Electron capture from Be³⁺ (n = 2) into Al¹²⁺ (n = 5)

An electron in ℝ³ has H = −½Δ − 13/r_A − 4/r_B in atomic units, with A and B fixed R apart. In ξ = (r_A+r_B)/R and η = (r_B−r_A)/R, the level 5gπ of AlBe¹⁶⁺ has axial angular momentum m = 1, no node in ξ and 3 nodes in η, and 6hπ has one more in η (the names are those of the united atom). How close do their energies E come for 4.5 ≤ R ≤ 7?

Bounds are rounded outwards (lower ones down, upper ones up). Percentages and the tables' bounds on the gap come from the printed numbers.

A's n = 5 parabolic state with n₁ = 0, n₂ = 3 has E ≈ −169/50 − 4/R − 90/(13R²) − 1500/(169R³), and B's n = 2 state with n₂ = 0 has E ≈ −2 − 13/R + 39/(8R³). To order 1/R these uncertified curves meet at 9/(69/50) = 6.52, and with all their terms at 5.18. Their combinations have 3 + 0 = 3 or 4 nodes in η.

With E = −2p²/R², 2r_Ar_B(H−E) is the sum of X = −∂(ξ²−1)∂ + 1/(ξ²−1) + p²(ξ²−1) − 17Rξ on ξ > 1 and Y = −∂(1−η²)∂ + 1/(1−η²) + p²(1−η²) − 9Rη on |η| < 1. Both levels use X's lowest eigenvalue α, with Y's fourth or fifth β. Those never coincide, so 5gπ and 6hπ can't cross. As α + β grows with p and vanishes at a level, the level is above a trial energy exactly when α + β > 0 there. On Laguerre and Legendre series, X and Y are diagonal plus a sum of squares. Dropping the squares beyond a cut gives exact floors under α and β, and zeroing the coefficients beyond it gives ceilings.
At R = 5.8 and p = 8.5, 5gπ has α ≤ −75.4 and β ≤ 74.2, so α + β ≤ −1.2, and 6hπ has α ≥ −75.5 and β ≥ 76.1, so α + β ≥ 0.6. In Y, 72.25(1−η²) − 52.20η crests at η = −0.36 with the value 81.7, 7.5 above 5gπ's β ≈ 74.2, so the electron has to tunnel from B to A.

At 5.8, cuts at N Laguerre and L Legendre terms give:
N | L | 5gπ | 6hπ | apart by at least | time
2 | 6 | [−15.7, −4.2] | [−11.6, −3.4] | overlap | 10 ms
2 | 8 | [−8.37, −4.27] | [−6.56, −3.88] | overlap | 10 ms
2 | 10 | [−4.71, −4.30] | [−4.32, −4.16] | overlap | 10 ms
2 | 12 | [−4.49, −4.35] | [−4.31, −4.22] | 0.04 | 10 ms
3 | 14 | [−4.374, −4.369] | [−4.238, −4.236] | 0.131 | 10 ms
3 | 16 | [−4.371, −4.370] | [−4.237, −4.236] | 0.133 | 10 ms

From 4.5 to 7 the two trade places. The last column has each one's probability (uncertified) of being on B's side of the crest in Y's potential.
R | 5gπ | 6hπ | gap ≤ | on B
4.5 | [−5.02, −5.01] | [−4.58, −4.57] | 0.45 | 0.65, 0.35
5.3 | [−4.57, −4.56] | [−4.38, −4.37] | 0.20 | 0.48, 0.50
5.8 | [−4.3703, −4.3702] | [−4.2365, −4.2364] | 0.134 | 0.18, 0.79
6.3 | [−4.25, −4.24] | [−4.08, −4.07] | 0.18 | 0.03, 0.95
7 | [−4.13, −4.12] | [−3.87, −3.86] | 0.27 | <0.01, 0.99

A table says nothing between its rows, but the product RE falls as R grows, by the virial theorem. So on a stretch [x, y] the gap is at least (y × 6hπ's floor at y − x × 5gπ's ceiling at x)/y. For instance,
on [6.68, 7], (6.68×4.17 − 7×3.87)/7 ≥ 0.109;
on [6.44, 6.68], (6.44×4.21 − 6.68×3.96)/6.68 ≥ 0.0987;
on [6.26, 6.44], (6.26×4.25 − 6.44×4.04)/6.44 ≥ 0.0912;
on [5.802, 5.9], (5.802×4.369 − 5.9×4.205)/5.9 ≥ 0.0914;
on [5.706, 5.802], (5.706×4.4 − 5.802×4.236)/5.802 ≥ 0.0911;
on [5.61, 5.706], (5.61×4.434 − 5.706×4.266)/5.706 ≥ 0.0934;
on [4.56, 4.94], (4.56×4.97 − 4.94×4.48)/4.94 ≥ 0.107;
on [4.5, 4.56], (4.5×5.01 − 4.56×4.57)/4.56 ≥ 0.374.
15 stretches prove a gap of at least 0.0800, 41 stretches (0.9 s) prove 0.125, and 93 stretches (2.2 s) prove 0.132. So the least gap is in [0.132, 0.134], which fixes it to 1.5%; its top end is 6.7% of Be³⁺'s n = 2 binding energy.